The order of the levels of a power-law potential

In the continuum in three dimensions, H = −∇² + V(r) (ħ = 1, mass ½), with V(r) = r^(2/3). A level's label starts with its number of radial nodes plus one. In what order do the lowest levels come, and how short a proof does each step have?

Bounds are rounded outwards (lower ones down, upper ones up), and each staircase's heights away from the curve that it bounds, sometimes with an extra margin. Gaps between levels come from the printed numbers.

At a fixed energy ε, the reduced radial function obeys w″ = Qw, with Q = ℓ(ℓ + 1)/r² + (V − ε). By Sturm's theorem its zeros count the sector's levels below ε, and raising Q can only remove zeros. So a staircase above Q can prove that one level is below ε, and a staircase below Q that the next is above. The table lists consecutive levels from a validated integration, with the running number of states, not counting spin. It then gives the uncertified kinetic energy, the gap to the next level, between the middles of their intervals and relative to the lower one's kinetic energy, a separating ε, and the fewest steps found for the two staircases, with at most 60 each and round radii.

level | E between | states | ⟨T⟩ | gap | ε | steps
1s | 2.0223 and 2.0224 | 1 | 0.506 | 129% | 2.3 | 6 + 2
1p | 2.6746 and 2.6747 | 4 | 0.669 | 58% | 2.9 | 8 + 10
2s | 3.0632 and 3.0633 | 5 | 0.766 | 18% | 3.13 | 25 + 12
1d | 3.1979 and 3.1980 | 10 | 0.799 | 40% | 3.29 | 15 + 6
2p | 3.5162 and 3.5163 | 13 | 0.879 | 15% | 3.58 | 34 + 11
1f | 3.6472 and 3.6473 | 20 | 0.912 | 21% | 3.74 | 13 + 20
3s | 3.8345 and 3.8346 | 21 | 0.959 | 9.3% | 3.88 | 46 + 41
2d | 3.9233 and 3.9234 | 26 | 0.981 | 13% | 3.99 | 30 + 11
1g | 4.047 and 4.048 | 35 | 1.01 | – | – | –

Three of these pairs of staircases are written out below. On a step of height ±k², let a be k times its length. Then y = w′/w becomes k(y + k tanh a)/(k + y tanh a) for +k², and k(y − k tan a)/(k + y tan a) for −k². w starts at zero, and the last step adds a zero if it's entered with y < −k. A wall is an infinitely high step, which starts w at zero or ends the count. Each row gives the radius where a step ends, its height (proved in interval arithmetic), a, the new y and the zeros so far. The proof itself uses unrounded a and y.

For 1p < 2.9, Q = 2/r² − 2.9 + r^(2/3), and a staircase above Q must give at least one zero:
r | height | a | y | zeros
0.52 | wall | – | ∞ | 0
0.96 | 5.144 | 0.9979 | 2.981 | 0
1.4 | 0.244 | 0.2173 | 1.347 | 0
2.9 | −0.628 | 1.189 | −0.1195 | 0
3.6 | −0.396 | 0.4405 | −0.4570 | 0
4.6 | −0.039 | 0.1975 | −0.9247 | 0
6.7 | 0.699 | 1.756 | 3.273 | 1
∞ | wall | – | – | 1

For 2s > 2.9, Q = r^(2/3) − 2.9, and a staircase below Q must give at most one zero:
r | height | a | y | zeros
0.55 | −2.91 | 0.9382 | 1.250 | 0
1.05 | −2.23 | 0.7467 | −0.07402 | 0
2.6 | −1.87 | 2.120 | 1.987 | 1
3.2 | −1.01 | 0.6030 | 0.5483 | 1
3.7 | −0.73 | 0.4272 | 0.1233 | 1
4.1 | −0.51 | 0.2857 | −0.08224 | 1
4.6 | −0.34 | 0.2915 | −0.2686 | 1
5.2 | −0.14 | 0.2245 | −0.4234 | 1
6.3 | 0.1 | 0.3479 | −0.5754 | 1
∞ | 0.51 | – | k ≈ 0.7141 | 1

For 1d < 3.29, Q = 6/r² − 3.29 + r^(2/3), and a staircase above Q must give at least one zero:
r | height | a | y | zeros
0.79 | wall | – | ∞ | 0
1.25 | 7.179 | 1.233 | 3.177 | 0
1.6 | 1.711 | 0.4578 | 1.832 | 0
1.9 | 0.422 | 0.1949 | 1.268 | 0
2.2 | −0.093 | 0.09149 | 0.8978 | 0
2.55 | −0.358 | 0.2094 | 0.5843 | 0
3.5 | −0.494 | 0.6677 | 0.01819 | 0
3.9 | −0.417 | 0.2583 | −0.1513 | 0
4.3 | −0.321 | 0.2266 | −0.3004 | 0
4.7 | −0.212 | 0.1842 | −0.4397 | 0
5.1 | −0.096 | 0.1239 | −0.5810 | 0
5.7 | 0.086 | 0.1760 | −0.8090 | 0
6.5 | 0.335 | 0.4630 | −1.413 | 0
9.1 | 1.142 | 2.778 | 1.130 | 1
∞ | wall | – | – | 1

For 2p > 3.29, Q = 2/r² − 3.29 + r^(2/3), and a staircase below Q must give at most one zero:
r | height | a | y | zeros
0.82 | 0.56 | 0.6136 | 1.369 | 0
3.8 | −1.21 | 3.278 | 1.040 | 1
4.6 | −0.72 | 0.6788 | 0.1788 | 1
5.5 | −0.43 | 0.5902 | −0.2202 | 1
6.5 | −0.11 | 0.3317 | −0.4335 | 1
∞ | 0.24 | – | k ≈ 0.4899 | 1

For 1f < 3.74, Q = 12/r² − 3.74 + r^(2/3), and a staircase above Q must give at least one zero:
r | height | a | y | zeros
1.35 | wall | – | ∞ | 0
2 | 4.066 | 1.311 | 2.333 | 0
2.45 | 0.848 | 0.4144 | 1.351 | 0
2.85 | 0.077 | 0.1110 | 0.8984 | 0
3.3 | −0.252 | 0.2259 | 0.5548 | 0
4.5 | −0.421 | 0.7786 | −0.04626 | 0
4.9 | −0.355 | 0.2383 | −0.1947 | 0
5.4 | −0.25 | 0.2500 | −0.3579 | 0
5.9 | −0.13 | 0.1803 | −0.5172 | 0
6.5 | 0.027 | 0.09859 | −0.7255 | 0
7.4 | 0.277 | 0.4737 | −1.259 | 0
10 | 1.022 | 2.628 | 1.112 | 1
∞ | wall | – | – | 1

For 3s > 3.74, Q = r^(2/3) − 3.74, and a staircase below Q must give at most two zeros:
r | height | a | y | zeros
0.39 | −3.75 | 0.7552 | 2.057 | 0
0.72 | −3.21 | 0.5912 | 0.4824 | 0
1.05 | −2.94 | 0.5658 | −0.5147 | 0
2.05 | −2.71 | 1.646 | 4.141 | 1
2.45 | −2.13 | 0.5838 | 1.105 | 1
2.8 | −1.93 | 0.4862 | 0.2611 | 1
3.2 | −1.76 | 0.5307 | −0.4638 | 1
4.5 | −1.57 | 1.629 | 2.862 | 2
5 | −1.02 | 0.5050 | 0.8977 | 2
5.4 | −0.82 | 0.3622 | 0.4031 | 2
5.7 | −0.67 | 0.2456 | 0.1762 | 2
6 | −0.55 | 0.2225 | 0.008017 | 2
6.3 | −0.44 | 0.1990 | −0.1254 | 2
6.6 | −0.33 | 0.1723 | −0.2343 | 2
6.9 | −0.23 | 0.1439 | −0.3270 | 2
7.3 | −0.12 | 0.1386 | −0.4322 | 2
7.9 | 0.02 | 0.08485 | −0.5668 | 2
8.5 | 0.22 | 0.2814 | −0.6554 | 2
10.5 | 0.42 | 1.296 | −0.7534 | 2
∞ | 1.05 | – | k ≈ 1.025 | 2